Lehmann's bounds on two ¹Σg⁺ levels of Li₂⁴⁺ beside two charges −1/2 (line, R = 0.8 bohr)

Two electrons move in the continuum around fixed point charges: X(1), Li(1), Li(2) and X(2) lie on a line in that order, with spacing R, where R = 0.8. In atomic units Ĥ = h₁ + h₂ + 1/r₁₂, with h = −∇²/2 + (1/2)/r_X(1) − 3/r_Li(1) − 3/r_Li(2) + (1/2)/r_X(2). Energies omit the Coulomb energy among the centres, −2·(3/2)/0.8 + 9/0.8 − 2·(3/2)/1.6 + (1/4)/2.4 ≈ 5.729. The point group is D∞h, of whose rotations about the z axis only multiples of 45° are used to sort the states. In the sector ¹Σg⁺ (totally symmetric), the levels are E₀ ≤ E₁ ≤ …, with each multiplet counted once. Enclose the lowest few together.

Energy bounds are rounded outwards (lower ones and ρ down, upper ones up), and certified gaps are rounded up. The height above E₀ and its percentage come from the printed bounds.

The states of h below −0.64 are counted by the eigenvalues above 1 of its Birman–Schwinger kernel. Expanding that in 2024 Sturmians, with a bound on the rest, shows that eigenvalue number 31 is at most 0.945, so there are only 30: 6×σg + 4×σu + 4×πu + 2×πg + 2×δg + φu + δu. Gaussian orbitals |i⟩ approximate those, and πu + πg + σu + 2×σg more allow for correlation. Bounds on their residuals prove h ≥ Σ eᵢ|i⟩⟨i| − 0.64(1 − P), where P projects on all 37. These are the main ones used below, with their radius about the centre of |charge|, their mean inverse distance from each kind of centre (which shows where they sit) and their e:

orbital | √⟨r²⟩ | ⟨1/r_X(1)⟩ | ⟨1/r_Li(1)⟩ | e
1σg | 0.566 | 0.88 | 2.32 | −8.241
1σu | 0.739 | 0.98 | 2.21 | −5.216
2σg | 1.66 | 0.62 | 0.82 | −2.428
3σg | 2.1 | 0.69 | 0.64 | −1.415
4σg | 3.4 | 0.36 | 0.42 | −1.164
5σg | 4.3 | 0.37 | 0.36 | −0.811
6σg | 5.8 | 0.23 | 0.25 | −0.683

Without repulsion a configuration has its bare energy, the sum of its e. A state with an electron outside P is only known to lie above −8.241 − 0.64 = −8.881, a ceiling on every bound from these orbitals. Bazley's projection restores part of the repulsion: by Cauchy–Schwarz, 1/r₁₂ is at least the operator that is (Q r₁₂ Q)⁻¹ on a set Q of configurations and 0 elsewhere, so that replacement lowers every level.

Alone in Q, a configuration is lifted by 1/⟨r₁₂⟩, which is less than its true ⟨1/r₁₂⟩, while the others stay at their bare energies. The lowest few are:

sector | configuration | bare | ⟨r₁₂⟩ | bare + 1/⟨r₁₂⟩ | ⟨1/r₁₂⟩
¹Σg⁺ | (1σg)² | −8.241 − 8.241 = −16.482 | 0.7280 | −15.11 | 1.81
¹Σg⁺ | 1σg 2σg | −8.241 − 2.428 = −10.669 | 1.627 | −10.05 | 0.825
¹Σg⁺ | (1σu)² | −5.216 − 5.216 = −10.432 | 0.9349 | −9.36 | 1.53
¹Σg⁺ | 1σg 3σg | −8.241 − 1.415 = −9.656 | 2.026 | −9.16 | 0.635
¹Σg⁺ | 1σg 4σg | −8.241 − 1.164 = −9.405 | 3.257 | −9.10 | 0.418
¹Σg⁺ | 1σg 5σg | −8.241 − 0.811 = −9.052 | 3.990 | −8.80 | 0.362
¹Σg⁺ | 1σg 6σg | −8.241 − 0.683 = −8.924 | 5.505 | −8.74 | 0.252

That projection supplies a ρ ≤ Eₙ. Take the lowest n Ritz functions ψ of K correlated Gaussians, with upper bounds λ and residuals r = (Ĥ − λ)ψ. If their matrix of (Ĥ − x)(Ĥ − ρ) has k negative eigenvalues, then at least k levels lie between x and ρ, so Eₙ₋ₖ > x. That is Lehmann's bound. Even with half its kinetic energy, h is certified to stay above −13.1. So with T the electrons' kinetic energy and any s > 0, Ĥ + c ≥ (T + s)/2 for c = 26.2 + s/2. Dividing the product by Ĥ + c gives a weighted bound, in which (ρ + c)μ takes the place of ‖r‖² when x is near λ, for a certified μ ≥ 2⟨r|(T + s)⁻¹|r⟩. For comparison, "one by one" estimates the gap from applying that to single functions from the top down, each taking as its ρ the better of the result for the level above and Bazley's bound on it.

¹Σg⁺ has 8·9/2 (σg⊗σg) + 5·6/2 (σu⊗σu) + 5·6/2 (πu⊗πu) + 3·4/2 (πg⊗πg) + 2·3/2 (δg⊗δg) + 1·2/2 (φu⊗φu) + 1·2/2 (δu⊗δu) = 77 configurations. With Q made from the lowest orbitals:

orbitals | size of Q | E₀ ≥ | E₁ ≥ | E₂ ≥
1 | 1 | −15.109 | −10.669 | −10.432
2 | 2 | −15.054 | −10.669 | −9.656
4 | 3 | −15.044 | −10.669 | −9.656
5 | 5 | −15.017 | −10.028 | −9.656
8 | 8 | −15.013 | −10.022 | −9.656
13 | 14 | −15.009 | −10.021 | −9.405
18 | 28 | −15.000 | −10.001 | −9.277
30 | 49 | −14.996 | −9.996 | −9.277
34 | 57 | −14.962 | −9.991 | −9.259
37 | 77 | −14.875 | −9.942 | −9.195

Take n = 2, ρ = −9.195, s = 5 and c = 28.7. In brackets is each Ritz value's gap to its weighted lower bound, with both rounded outwards:

K | λ₀ | λ₁ | seconds
8 | −14.735 (0.356) | −9.870 (2.254) | 0.2
16 | −14.768 (0.076) | −9.906 (0.470) | 0.4
32 | −14.776 (0.013) | −9.914 (0.127) | 1.3
64 | −14.7772 (0.0017) | −9.916 (0.016) | 4.1
128 | −14.77739 (0.00014) | −9.9170 (0.0015) | 14
256 | −14.777402 (0.000019) | −9.91711 (0.00020) | 57

At K = 256, the certified gaps compare with the estimates from the matrix's diagonal alone:

level | ‖r‖²/(ρ − λ) | unweighted gap | μ(ρ + c)/(ρ − λ) | weighted gap | one by one
E₀ | 0.526/5.582402 ≈ 0.094 | 0.095 | 5.04×10⁻⁶·19.505/5.582402 ≈ 1.8×10⁻⁵ | 0.000019 | 1.9×10⁻⁵
E₁ | 0.479/0.72211 ≈ 0.66 | 0.67 | 7.11×10⁻⁶·19.505/0.72211 ≈ 0.00019 | 0.00020 | 0.00019

level | leading configurations (uncertified) | best enclosure | height above E₀
E₀ | (1σg)² 98% | [−14.777421, −14.777402] | —
E₁ | 1σg 2σg 94% | [−9.91731, −9.91711] | [4.860092, 4.860311] (±0.0023%)